The one-dimensional soft-Coulomb model of He₂⁺

Three electrons on a continuous line repel by w(r) = 1/√(r² + 1), in atomic units. Fixed nuclei of charges 2 and 2 at x = −2 and 2 attract each with v(x) = −2/√((x + 2)² + 1) − 2/√((x − 2)² + 1). E is the lowest quartet, and E′ the second quartet. Nuclear repulsion is not included.

Bounds, including those on v, orbital energies and Onsager's cost, are rounded outwards (lower ones down, upper ones up). Gaps and the percentage recovered come from the printed numbers.

Cutting the line at ±16 with Neumann conditions can only lower E, and v ≥ −0.254 outside. With one, two or three electrons out there, their repulsion dropped and the rest bounded as below, the energy is at least −3.715 − 0.254 = −3.969, −2.058 − 2 × 0.254 = −2.566 or −3 × 0.254 = −0.762. So a lower bound for |x| < 16 holds on the whole line, up to −3.969.

At the nuclei, v(2) = −2/√17 − 2 = −2.485. Inside the cuts, orbitals 1 to 7 have energies of at least −2.058, −1.943, −1.382, −1.048, −0.779, −0.588, −0.458. Dropping w gives E ≥ −2.058 − 1.943 − 1.382 = −5.383.

Onsager: w is positive definite, so the three electrons with countercharges 1.1 and 1.1 at −2 and 2 have energy ≥ 0, self-terms included. In place of their repulsion, v becomes −0.9/√((x + 2)² + 1) − 0.9/√((x − 2)² + 1), at a cost of ½(3 + 1.1² + 1.1²)w(0) + 1.21w(4) ≤ 3.004. The new levels inside the cuts give E ≥ −0.888 − 0.752 − 0.430 − 3.004 = −5.074, recovering 29% of w's effect (about 1.05).

A preliminary trial state gives E ≤ −4.32. Bazley's inequality w ≥ P[P(w + c)⁻¹P]⁻¹P − c holds for any projection P and shift c > 0. If P keeps the orbital products with energy under the cutoff −4.32 + 3c, all others stay at or above −4.32, and a finite matrix gives the bound. Projected singly, the pairs in the orbitals (1,2,3), even or odd under exchange, would trade means for harmonic means:
pair | number | ⟨w⟩ | 1/⟨1/(w + 0.02)⟩ − 0.02
(1,2) odd | 1 | 0.520 − 0.220 ≈ 0.300 | 0.271
(1,3) odd | 1 | 0.491 − 0.085 ≈ 0.406 | 0.349
(2,3) odd | 1 | 0.466 − 0.069 ≈ 0.397 | 0.307
First order is about −5.383 + 0.300 + 0.406 + 0.397 ≈ −4.280. The cutoff −4.26 keeps ten quartets and gives −4.359. The best trial state's main configurations in the first eight orbitals have these uncertified weights.
orbitals | energy | in that matrix's lowest state | in the best trial state
(1,2,3) | −2.058 − 1.943 − 1.382 = −5.383 | 0.9420 | 0.9258
(1,2,5) | −2.058 − 1.943 − 0.779 = −4.780 | 0.0409 | 0.0483
(1,3,4) | −2.058 − 1.382 − 1.048 = −4.488 | 0.0171 | 0.0233
(1,4,5) | −2.058 − 1.048 − 0.779 = −3.885 | left out | 0.0003
(2,3,7) | −1.943 − 1.382 − 0.458 = −3.783 | left out | 0.0003
(3,4,5) | −1.382 − 1.048 − 0.779 = −3.209 | left out | 0.0003
(2,4,6) | −1.943 − 1.048 − 0.588 = −3.579 | left out | 0.0002
all others | – | under 0.0005 | 0.0015

Rayleigh–Ritz with walls at ±16 gives upper bounds, and gaps are relative to w's effect, 1.05.
c | cutoff | Neumann states | lower | upper | gap | time
0.02 | −4.26 | 10 | −4.359 | −4.326 | 3.1% | 50 ms
0.2 | −3.72 | 25 | −4.340 | −4.327 | 1.2% | 60 ms
0.5 | −2.82 | 97 | −4.3339 | −4.3300 | 0.37% | 70 ms
1 | −1.32 | 460 | −4.33194 | −4.33110 | 0.080% | 0.18 s
1.5 | 0.18 | 1214 | −4.33154 | −4.33126 | 0.027% | 1.0 s
At the fixed cutoff −1.32, c = 0.05 gives −4.33355, c = 0.5 gives −4.33236, c = 1 gives −4.33194 and c = 1.1 gives only the omitted states' −1.32 − 3 × 1.1 = −4.62. Altogether −4.33154 ≤ E ≤ −4.33126.

The same method encloses the other state.
state | bound without w (inside the cuts) | main orbitals and weight | lower | upper | minus E
second quartet | −5.049 | (1,2,4), 81% | −4.10706 | −4.10689 | [0.22420, 0.22465]

Moving the two nuclei gives:
distance | nuclear repulsion | that plus E | E′ − E
3 | 4w(3) = 1.2649 | [−3.2785, −3.2772] | [0.24147, 0.24320]
3.5 | 4w(3.5) = 1.0989 | [−3.33290, −3.33193] | [0.23638, 0.23782]
4 | 4w(4) = 0.970143 | [−3.36140, −3.36111] | [0.22420, 0.22465]
4.5 | 4w(4.5) = 0.8677 | [−3.37529, −3.37456] | [0.20531, 0.20657]
5.5 | 4w(5.5) = 0.7155 | [−3.37808, −3.37749] | [0.15924, 0.16132]
The total falls at each step outwards.